H₄³⁺ as a centred triangle: a lower bound from the local energy, built term by term

An electron moves around these fixed nuclei, with positions (x, y, z) in bohr:
  1: charge 1 at (0, 0, 0)
  2: charge 1 at (2.4, 0, 0)
  3: charge 1 at (−1.2, 2.08, 0)
  4: charge 1 at (−1.2, −2.08, 0)
E is the ground-state energy. In atomic units, without the constant repulsion between the nuclei, H = −∇²/2 + V, where V is the sum over the nuclei of −(charge)/(distance from the nucleus). Write Δ for ∇².
A variational calculation with many Gaussians gives E ≈ −1.7657 (computed). The task is to prove a lower bound without a basis set.

Terms that are alike share a coefficient, and are written as sums:
  Σ is over all the nuclei
  Σ_A is over nucleus 1
  Σ_B is over nuclei 2, 3 and 4
  Σ_K is over the pairs (1, 2), (1, 3) and (1, 4), 2.4 apart
Inside a sum, a is the electron's distance from the first nucleus and b from the second. So |∇a| = 1 and Δa = 2/a, and c = ∇a·∇b is the cosine of the angle between the directions to the two nuclei. Also r² = x² + y² + z².

The local energy of φ = exp(−S) is
  W = Hφ/φ = V + ΔS/2 − |∇S|²/2.
For any state ψ, integration by parts gives ⟨ψ|H − W|ψ⟩ = ∫|∇ψ − ψ∇φ/φ|²/2 ≥ 0, so E ≥ inf W (Barta's inequality). Here S must be finite inside the region. It may have cusps, but no kink across a surface, which would add a delta function to W. W is concave in the coefficients of S, so optimizing them is a convex problem with one constraint for each configuration, and only a few constraints are active. Adding a multiple of f to S changes W at the rate Δf/2 − ∇S·∇f. It can raise the best bound by at most its coefficient times the sum of these rates, weighted by the active constraints' Lagrange multipliers. Limits are for ε → 0⁺. Where W diverges, the constraint is that its leading coefficient is not negative, and the rates are those of that coefficient. The rates use the printed coefficients. Multipliers and optimized values are only computed. The multipliers add up to 1, apart from those where W diverges, and negligible ones are left out. “Proved” means that W ≥ the bound was verified for all configurations by interval arithmetic on boxes, with 1/r as a coordinate far away, and with each pole bounded through its coefficient. Proved bounds are rounded down, and the gaps and their percentages come from the bounds and E as printed.

Start with S = α Σ_A(a) + β Σ_B(a), a product of orbitals on all the nuclei. W's poles at the nuclei must not be negative, so α ≥ 1 and β ≥ 1. But far away all the ∇a are parallel, so |∇S|² tends to at least 16, and the best bound is only −8. S needs each cusp only near its own nucleus.

Each new term comes from a scan of simple ones, with additive constants sized from the variational calculation. Every candidate in turn is added, with all the coefficients roughly optimized, and one is picked by how close its bound comes to the computed E, with a penalty for a long formula. The other candidates shown are sampled afterwards, favouring those that gain, but leaving out any that beat it or nearly tie. Pairs of the candidates shown are tried too, though some may be skipped. A pair is kept only if it looks clearly better than those tried that include the term picked and have no tiny coefficient. The search also tries dropping a term that it added earlier, or changing any additive constant in it. These tries are reported only when they are adopted.

Round 1. About 100 candidates are tried for a term γf, including these:
  f = ln(2 Σ_A(exp(−a)) + Σ_B(exp(−a))).
  f = Σ_B(a²/(3 + a)), Δf = Σ_B(6/(3 + a) − 6a/(3 + a)² + 2a²/(3 + a)³).
  f = ln(Σ(exp(−2a))), for which, with m for the sum, ∇m = Σ((−2 exp(−2a))∇a), Δm = Σ((4 − 4/a) exp(−2a)) and Δf = Δm/m − |∇m|²/m².
  f = ln(Σ(exp(−0.8a))), for which, with m for the sum, ∇m = Σ((−0.8 exp(−0.8a))∇a), Δm = Σ((0.64 − 1.6/a) exp(−0.8a)) and Δf = Δm/m − |∇m|²/m².
  f = 1/Σ(a), for which, with m for the sum, ∇m = Σ((1)∇a), Δm = Σ(2/a) and Δf = 2|∇m|²/m³ − Δm/m².
  f = Σ_K(a/(1 + b)), Δf = Σ_K(2/(a(1 + b)) − 2a/(b(1 + b)²) − 2c/(1 + b)² + 2a/(1 + b)³).
With all the coefficients optimized again:
  f | best γ | bound
  ln(2 Σ_A(exp(−a)) + Σ_B(exp(−a))) | −1.0 | −1.81
  Σ_B(a²/(3 + a)) | −2.5 | −2.09
  ln(Σ(exp(−2a))) | −0.39 | −1.99
  ln(Σ(exp(−0.8a))) | −1.4 | −1.89
  1/Σ(a) | −170 | −3.90
  Σ_K(a/(1 + b)) | −1.1 | −2.33
Keep ln(2 Σ_A(exp(−a)) + Σ_B(exp(−a))), so that S = α Σ_A(a) + β Σ_B(a) + γ ln(2 Σ_A(exp(−a)) + Σ_B(exp(−a))).
With γ = −1.05, β = 0.15 and α = 0.08, E ≥ −1.807 is proved, which leaves a gap of 0.041 to the computed E.
At the optimum, the active constraints are:
  (1) (0.44, 0.73, 0.72), 1.1 from nucleus 1: multiplier 0.94
  (2) (2.75, 0, 0), 0.35 from nucleus 2: multiplier 0.06
  (3) (ε, 0, 0), on nucleus 1: εW → α − 0.88γ − 1 (to three digits), multiplier 0.22

Round 2. About 90 candidates are tried for a term δf, including these:
  f = Σ_K((a − b)⁴), Δf = Σ_K(8(a − b)³/a − 8(a − b)³/b + 24(1 − c)(a − b)²).
  f = Σ_A(1/(0.5 + a²)), Δf = Σ_A(8a²/(0.5 + a²)³ − 6/(0.5 + a²)²).
  f = Σ_A(√(0.5 + a²)), Δf = Σ_A(3/√(0.5 + a²) − a²/((0.5 + a²)√(0.5 + a²))).
  f = Σ_A(√(5 + a²)), Δf = Σ_A(3/√(5 + a²) − a²/((5 + a²)√(5 + a²))).
  f = ln(Σ(exp(−1.2a))), for which, with m for the sum, ∇m = Σ((−1.2 exp(−1.2a))∇a), Δm = Σ((1.44 − 2.4/a) exp(−1.2a)) and Δf = Δm/m − |∇m|²/m².
With all the coefficients optimized again:
  f | rates at (1), (2), (3) | weighted sum | best δ | bound
  Σ_K((a − b)⁴) | 20, −130, −170 | −26 | −0.000024 | −1.805
  Σ_A(1/(0.5 + a²)) | 0.73, 0.14, 0 | 0.69 | 0.0079 | −1.802
  Σ_A(√(0.5 + a²)) | −0.028, −1.1, 0 | −0.092 | −0.010 | −1.805
  Σ_A(√(5 + a²)) | 0.088, −0.86, 0 | 0.031 | 0.038 | −1.805
  ln(Σ(exp(−1.2a))) | 0.39, −1.4, −1.0 | 0.063 | 0.24 | −1.794
Keep ln(Σ(exp(−1.2a))), so that S = α Σ_A(a) + β Σ_B(a) + γ ln(2 Σ_A(exp(−a)) + Σ_B(exp(−a))) + δ ln(Σ(exp(−1.2a))).
With δ = 0.24, γ = −1.38, β = 0.155 and α = 0.032, E ≥ −1.795 is proved, which leaves a gap of 0.029.
At the optimum, the active constraints are:
  (1) (1.12, 0, 0.84), 1.4 from nucleus 1: multiplier 0.95
  (2) (2.84, 0, 0), 0.44 from nucleus 2: multiplier 0.05
  (3) (ε, 0, 0), on nucleus 1: εW → α − 0.88γ − 1.03δ − 1 (to three digits), multiplier 0.26

Round 3. About 80 candidates are tried for a term ηf, including these:
  f = Σ_A(1/(2 + a²)), Δf = Σ_A(8a²/(2 + a²)³ − 6/(2 + a²)²).
  f = Σ_A(ln(0.3 + a)), Δf = Σ_A(2/(a(0.3 + a)) − 1/(0.3 + a)²).
  f = Σ_K((a − b)⁴).
  f = Σ_K(1/(a² + b²)), Δf = Σ_K(−12/(a² + b²)² + 8a²/(a² + b²)³ + 8b²/(a² + b²)³ + 16abc/(a² + b²)³).
  f = Σ_K(ab/(3 + a + b)), Δf = Σ_K(2a/(b(3 + a + b)) + 2b/(a(3 + a + b)) + 2c/(3 + a + b) − 2a(2 + c)/(3 + a + b)² − 2b(2 + c)/(3 + a + b)² + 4ab(1 + c)/(3 + a + b)³).
  f = Σ_K(ln(a² + b²)), Δf = Σ_K(12/(a² + b²) − 4a²/(a² + b²)² − 4b²/(a² + b²)² − 8abc/(a² + b²)²).
  f = ln(2 Σ_A(exp(−2a)) + Σ_B(exp(−2a))).
With all the coefficients optimized again:
  f | rates at (1), (2), (3) | weighted sum | best η | bound
  Σ_A(1/(2 + a²)) | 0.099, 0.089, 0 | 0.099 | 0.072 | −1.7877
  Σ_A(ln(0.3 + a)) | −0.29, −0.43, 3.3 | 0.56 | 0.013 | −1.7892
  Σ_K((a − b)⁴) | 17, −97, −170 | −33 | −0.00011 | −1.7915
  Σ_K(1/(a² + b²)) | 0.039, 0.19, 0 | 0.047 | 0.027 | −1.7926
  Σ_K(ab/(3 + a + b)) | −0.238, −0.848, 1.33 | 0.077 | 0.089 | −1.7893
  Σ_K(ln(a² + b²)) | −0.065, −2.1, 0 | −0.17 | −0.015 | −1.7920
  ln(2 Σ_A(exp(−2a)) + Σ_B(exp(−2a))) | 1.0, −1.4, −2.0 | 0.36 | 0.019 | −1.7892
Keep Σ_A(1/(2 + a²)), so that S = α Σ_A(a) + β Σ_B(a) + γ ln(2 Σ_A(exp(−a)) + Σ_B(exp(−a))) + δ ln(Σ(exp(−1.2a))) + η Σ_A(1/(2 + a²)).
With η = 0.07, δ = 0.28, γ = −1.44, β = 0.16 and α = 0.02, E ≥ −1.789 is proved, which leaves a gap of 0.023.
At the optimum, the active constraints are:
  (1) (1.28, 0, 0.85), 1.4 from nucleus 2: multiplier 0.58
  (2) (0, 0, 0.6), 0.60 from nucleus 1: multiplier 0.34
  (3) (2.97, 0, 0), 0.57 from nucleus 2: multiplier 0.08
  (4) (ε, 0, 0), on nucleus 1: εW → α − 0.88γ − 1.03δ − 1 (to three digits), multiplier 0.042

Round 4. About 80 candidates are tried for a term ζf, including these:
  f = Σ_B(√(5 + a²)), Δf = Σ_B(3/√(5 + a²) − a²/((5 + a²)√(5 + a²))).
  f = ln(Σ(1/(2 + a))), for which, with m for the sum, ∇m = Σ((−1/(2 + a)²)∇a), Δm = Σ(2/(2 + a)³ − 2/(a(2 + a)²)) and Δf = Δm/m − |∇m|²/m².
  f = Σ_K(ln(a² + b²)).
  f = Σ_K((a − b)²/(a + b)²), Δf = Σ_K(4(a − b)/(a(a + b)²) − 4(a − b)/(b(a + b)²) + 4(1 − c)/(a + b)² − 4(a − b)²/(a(a + b)³) − 4(a − b)²/(b(a + b)³) + 12(1 + c)(a − b)²/(a + b)⁴).
  f = Σ_K(1/(a + b)), Δf = Σ_K(−2/(a(a + b)²) − 2/(b(a + b)²) + 4(1 + c)/(a + b)³).
  f = ln(Σ(1/(10 + a²))), for which, with m for the sum, ∇m = Σ((−2a/(10 + a²)²)∇a), Δm = Σ(8a²/(10 + a²)³ − 6/(10 + a²)²) and Δf = Δm/m − |∇m|²/m².
With all the coefficients optimized again:
  f | rates at (1), (2), (3), (4) | weighted sum | best ζ | bound
  Σ_B(√(5 + a²)) | 0.086, 0.52, −1.8, 0 | 0.083 | 0.095 | −1.7829
  ln(Σ(1/(2 + a))) | 0.035, −0.032, 0.13, −0.21 | 0.011 | 0.50 | −1.7823
  Σ_K(ln(a² + b²)) | −0.13, 0.55, −2.2, 0 | −0.064 | −0.0083 | −1.7872
  Σ_K((a − b)²/(a + b)²) | 0.48, 0.31, 0.26, −5.0 | 0.19 | 0.024 | −1.7838
  Σ_K(1/(a + b)) | 0.10, 0.026, 0.27, −0.52 | 0.067 | 0.063 | −1.7843
  ln(Σ(1/(10 + a²))) | −0.0071, −0.063, 0.16, 0 | −0.013 | −0.38 | −1.7853
Keep ln(Σ(1/(2 + a))), so that S = α Σ_A(a) + β Σ_B(a) + γ ln(2 Σ_A(exp(−a)) + Σ_B(exp(−a))) + δ ln(Σ(exp(−1.2a))) + η Σ_A(1/(2 + a²)) + ζ ln(Σ(1/(2 + a))).
With ζ = 0.5, η = 0.2, δ = 0.2, γ = −1.42, β = 0.173 and α = 0.064, E ≥ −1.7828 is proved, which leaves a gap of 0.017.
At the optimum, the active constraints are:
  (1) (1.2, 0, 0.5), 1.3 from nuclei 1 and 2: multiplier 0.4
  (2) (1.2, 0, 1.4), 1.8 from nuclei 1 and 2: multiplier 0.36
  (3) (0, 0, 0.4), 0.40 from nucleus 1: multiplier 0.18
  (4) (2.95, 0, 0), 0.55 from nucleus 2: multiplier 0.06
  (5) (2.4 + ε, 0, 0), on nucleus 2: εW → β − 0.825γ − 1.12δ − 0.238ζ − 1 (to three digits), multiplier 0.027

Round 5. About 55 candidates are tried for a term κf, including these:
  f = z²/√(0.5 + r²), Δf = −7z²/((0.5 + r²)√(0.5 + r²)) + 3r²z²/((0.5 + r²)²√(0.5 + r²)) + 2/√(0.5 + r²).
  f = ln(2 Σ_A(exp(−2a)) + Σ_B(exp(−2a))).
  f = Σ_K(ln(a + b)), Δf = Σ_K(2/(a(a + b)) + 2/(b(a + b)) − 2(1 + c)/(a + b)²).
  f = Σ_K(ab/(0.3 + a + b)), Δf = Σ_K(2a/(b(0.3 + a + b)) + 2b/(a(0.3 + a + b)) + 2c/(0.3 + a + b) − 2a(2 + c)/(0.3 + a + b)² − 2b(2 + c)/(0.3 + a + b)² + 4ab(1 + c)/(0.3 + a + b)³).
  f = Σ_A(1/(0.5 + a²)).
  f = (x³ − 3xy²)/(5 + r²)³, Δf = −54x³/(5 + r²)⁴ + 162xy²/(5 + r²)⁴ + 48r²x³/(5 + r²)⁵ − 144r²xy²/(5 + r²)⁵.
  f = ln(Σ(1/(0.5 + a)⁴)), for which, with m for the sum, ∇m = Σ((−4/(0.5 + a)⁵)∇a), Δm = Σ(20/(0.5 + a)⁶ − 8/(a(0.5 + a)⁵)) and Δf = Δm/m − |∇m|²/m².
With all the coefficients optimized again:
  f | rates at (1), (2), (3), (4), (5) | weighted sum | best κ | bound
  z²/√(0.5 + r²) | 0.22, −1.0, −0.61, 0.33, 0 | −0.36 | −0.0026 | −1.7819
  ln(2 Σ_A(exp(−2a)) + Σ_B(exp(−2a))) | 0.74, 1.5, −2.8, −0.42, −2.0 | 0.25 | 0.035 | −1.7766
  Σ_K(ln(a + b)) | 0.155, −0.764, 1.35, −1.16, 0.417 | −0.028 | no gain (meaning under about 1% of what is left to gain)
  Σ_K(ab/(0.3 + a + b)) | −0.113, −0.925, 2.34, −1.29, 0.889 | −0.010 | no gain
  Σ_A(1/(0.5 + a²)) | 0.41, 0.31, −2.7, 0.12, 0 | −0.20 | −0.0020 | −1.7821
  (x³ − 3xy²)/(5 + r²)³ | −0.021, −0.0052, 0, −0.0042, 0 | −0.011 | −0.19 | −1.7809
  ln(Σ(1/(0.5 + a)⁴)) | 1.4, 1.4, −3.6, 0.96, −8.0 | 0.26 | no gain
Keep ln(2 Σ_A(exp(−2a)) + Σ_B(exp(−2a))), so that S = α Σ_A(a) + β Σ_B(a) + γ ln(2 Σ_A(exp(−a)) + Σ_B(exp(−a))) + δ ln(Σ(exp(−1.2a))) + η Σ_A(1/(2 + a²)) + ζ ln(Σ(1/(2 + a))) + κ ln(2 Σ_A(exp(−2a)) + Σ_B(exp(−2a))).
With κ = 0.035, ζ = 0.6, η = 0.16, δ = 0.27, γ = −1.64, β = 0.163 and α = 0.031, E ≥ −1.7772 is proved, which leaves a gap of 0.012.
At the optimum, the active constraints are:
  (1) (0.4, 0.6, 1.5), 1.7 from nucleus 1: multiplier 0.39
  (2) (0, 0, 0.55), 0.55 from nucleus 1: multiplier 0.32
  (3) (1.51, 0, 0.66), 1.1 from nucleus 2: multiplier 0.29
  (4) (2.4 + ε, 0, 0), on nucleus 2: εW → β − 0.825γ − 1.12δ − 0.238ζ − 1.97κ − 1 (to three digits), multiplier 0.1
  (5) (ε, 0, 0), on nucleus 1: εW → α − 0.88γ − 1.03δ − 0.212ζ − 1.98κ − 1 (to three digits), multiplier 0.031

Round 6. About 55 candidates are tried for a term νf, including these:
  f = Σ_K(ln(a² + b²)).
  f = Σ_K(b/(3 + a)), Δf = Σ_K(2/(b(3 + a)) − 2b/(a(3 + a)²) − 2c/(3 + a)² + 2b/(3 + a)³).
  f = ln(Σ(1/(0.5 + a)⁴)).
  f = Σ_K(b/(1 + a)), Δf = Σ_K(2/(b(1 + a)) − 2b/(a(1 + a)²) − 2c/(1 + a)² + 2b/(1 + a)³).
  f = Σ_K((a − b)³), Δf = Σ_K(−6a²/b + 30a + 6b²/a − 30b − 12ac + 12bc).
With all the coefficients optimized again:
  f | rates at (1), (2), (3), (4), (5) | weighted sum | best ν | bound
  Σ_K(ln(a² + b²)) | −1.3, 0.68, 0.30, 0, 0 | −0.20 | −0.010 | −1.7748
  Σ_K(b/(3 + a)) | 0.0453, −0.183, 0.162, 0.185, −0.800 | −0.00021 | no gain
  ln(Σ(1/(0.5 + a)⁴)) | 1.6, −0.66, 0.48, −8.0, −8.0 | −0.50 | −0.0077 | −1.7742
  Σ_K(b/(1 + a)) | 0.62, −0.26, 0.54, 0.29, −7.2 | 0.12 | 0.012 | −1.7758
  Σ_K((a − b)³) | −11, −7.8, 1.8, −17, 52 | −6.4 | −0.00081 | −1.7738
Keep Σ_K((a − b)³), so that S = α Σ_A(a) + β Σ_B(a) + γ ln(2 Σ_A(exp(−a)) + Σ_B(exp(−a))) + δ ln(Σ(exp(−1.2a))) + η Σ_A(1/(2 + a²)) + ζ ln(Σ(1/(2 + a))) + κ ln(2 Σ_A(exp(−2a)) + Σ_B(exp(−2a))) + ν Σ_K((a − b)³).
With ν = −0.0008, κ = 0.045, ζ = 0.5, η = 0.227, δ = 0.243, γ = −1.594, β = 0.152 and α = 0.083, E ≥ −1.7742 is proved, which leaves a gap of 0.0085.

In all, S = 0.083 Σ_A(a) + 0.152 Σ_B(a) − 1.594 ln(2 Σ_A(exp(−a)) + Σ_B(exp(−a))) + 0.243 ln(Σ(exp(−1.2a))) + 0.227 Σ_A(1/(2 + a²)) + 0.5 ln(Σ(1/(2 + a))) + 0.045 ln(2 Σ_A(exp(−2a)) + Σ_B(exp(−2a))) − 0.0008 Σ_K((a − b)³)
gives E ≥ −1.7742. The gap is 0.48% of the binding energy, −E.